The mixture A₅B₃C₂ in a three-dimensional trap, with Gaussian forces

Five bosons A of mass 1, three bosons B of mass 2 and two bosons C of mass 3 move in ℝ³, each with p²/2m + ½mx² (ħ = ω = 1). A pair at distance r has V = 0 for AA, V = −exp(−r²/4) for AB, V = 2 exp(−r²/4) for AC, V = −0.5 exp(−r²/4) for BB, V = 0.5 exp(−r²/4) for BC and V = exp(−r²/4) for CC. E is the ground-state energy.

Bounds, including those on the pairs' levels, are rounded outwards (lower ones down, upper ones up). The gap and percentages come from the printed numbers.

The total mass is 5 + 6 + 6 = 17. Post's identity makes H − 3/2 a sum of pair terms ½wp² + ½kr² + V, with k = mm′/17 and w = (m + m′)²/(17mm′). Bazley's projection certifies their levels.
pair | number | k | w | √(wk) | first order | level ≥
AA | 10 | 1/17 | 4/17 | 0.11765 | 0.1765 + 0 | 0.1764
AB | 15 | 2/17 | 9/34 | 0.17647 | 0.2647 − 0.6202 | −0.4429
AC | 10 | 3/17 | 16/51 | 0.23529 | 0.3529 + 1.2990 | 1.1756
BB | 3 | 4/17 | 4/17 | 0.23529 | 0.3529 − 0.3578 | −0.0191
BC | 6 | 6/17 | 25/102 | 0.2941 | 0.4412 + 0.3764 | 0.8049
CC | 1 | 9/17 | 4/17 | 0.3529 | 0.5294 + 0.7936 | 1.2876
So E ≥ 1.5 + 10 × 0.1764 − 15 × 0.4429 + 10 × 1.1756 − 3 × 0.0191 + 6 × 0.8049 + 1.2876 = 14.4362.

The internal kinetic energy of A₅, B₃ and C₂ can be reshared, since any normalized mix of pᵢ − P/N, pⱼ − P′/N′ and two species' relative momentum is conjugate to r, with P and P′ their total momenta. A share s from N bosons of total mass M gives like pairs w = 4s/M, and n unlike pairs √w = Σ√(s(N − 1)²/Mn) + √((M + M′)²/17MM′n). A gives 0.186 (was 5/17) to AA, 0.737 (was 6/17) to AB and 0.077 (was 6/17) to AC; B gives 0.548 (was 5/17) to AB, 0.337 (was 6/17) to BB and 0.115 (was 6/17) to BC; C gives 0.219 (was 5/17) to AC, 0.44 (was 6/17) to BC and 0.341 (was 6/17) to CC (1.1 s to optimize).
pair | w, rounded down | √(wk) | first order | level ≥
AA | 0.186 × 4/5 ≥ 0.14880 | 0.09356 | 0.1403 + 0 | 0.1403
AB | [√(0.737 × 16/75) + √(0.548 × 2/45) + √(121/7650)]² ≥ 0.46015 | 0.23267 | 0.3490 − 0.5474 | −0.2853
AC | [√(0.077 × 8/25) + √(0.219 × 1/60) + √(121/5100)]² ≥ 0.13795 | 0.1560 | 0.2340 + 1.4823 | 1.1066
BB | 0.337 × 2/3 ≥ 0.22466 | 0.2299 | 0.3449 − 0.3602 | −0.0296
BC | [√(0.115 × 1/9) + √(0.44 × 1/36) + √(2/51)]² ≥ 0.17776 | 0.25048 | 0.3757 + 0.3914 | 0.7545
CC | 0.341 × 2/3 ≥ 0.22733 | 0.3469 | 0.5204 + 0.7965 | 1.2815
Now E ≥ 1.5 + 10 × 0.1403 − 15 × 0.2853 + 10 × 1.1066 − 3 × 0.0296 + 6 × 0.7545 + 1.2815 = 15.4092.

From above take exp(−½Σar²), with a = 0.084 for AA, 0.24 for AB, −0.032 for AC, 0.34 for BB, 0.21 for BC and 0.53 for CC. A pair has ⟨r²⟩ = (3/2)R and ⟨exp(−r²/4)⟩ = (1 + R/4)^(−3/2), where R is its resistance in a network of conductances a. Modes within A have stiffness 5 × 0.084 + 3 × 0.24 − 2 × 0.032 = 1.076, within B have stiffness 5 × 0.24 + 3 × 0.34 + 2 × 0.21 = 2.64 and within C have stiffness −5 × 0.032 + 3 × 0.21 + 2 × 0.53 = 1.53. Energies are rounded up.
pair | R | (3/4)a(1/m + 1/m′) | (3/4)kR | ⟨V⟩ | all such pairs
AA | 2/1.076 ≈ 1.859 | 0.1260 | 0.0821 | 0 | 2.0810
AB | (4/5)/1.076 + (2/3)/2.64 + 1/3.171 ≈ 1.3114 | 0.2700 | 0.1158 | −0.6535 | −4.0155
AC | (4/5)/1.076 + (1/2)/1.53 + 1/0.61333 ≈ 2.7007 | −0.0320 | 0.3575 | 0.9225 | 12.4800
BB | 2/2.64 ≈ 0.7576 | 0.2550 | 0.1337 | −0.3854 | 0.0099
BC | (2/3)/2.64 + (1/2)/1.53 + 1/0.9088 ≈ 1.6797 | 0.1313 | 0.4447 | 0.2956 | 5.2296
CC | 2/1.53 ≈ 1.3072 | 0.2650 | 0.5191 | 0.6544 | 1.4385
With the centre of mass, E ≤ 18.7235.

So 15.4092 ≤ E ≤ 18.7235. The gap 3.3143 is 15% of the trial state's Σ|⟨V⟩| = 22.6, and resharing closed 23% of Post's. Gaussians of the unrounded widths overshoot the reshared levels by totals of 0.0184 for AA, 0.1615 for AB, 2.1171 for AC, 0.0010 for BB, 0.3910 for BC and 0.0224 for CC, leaving 0.6029 for the trial state's extra kinetic energy and rounding. Repulsion wins, as E is above the free 15.

Changing only AB gives:
V for AB | A's share to AB | Post | reshared | upper
exp(−r²/4) | 0.19 | 31.855 | 32.199 | 34.613
−0.5 exp(−r²/4) | 0.63 | 20.007 | 20.511 | 23.449
−2 exp(−r²/4) | 0.84 | 2.479 | 4.507 | 8.312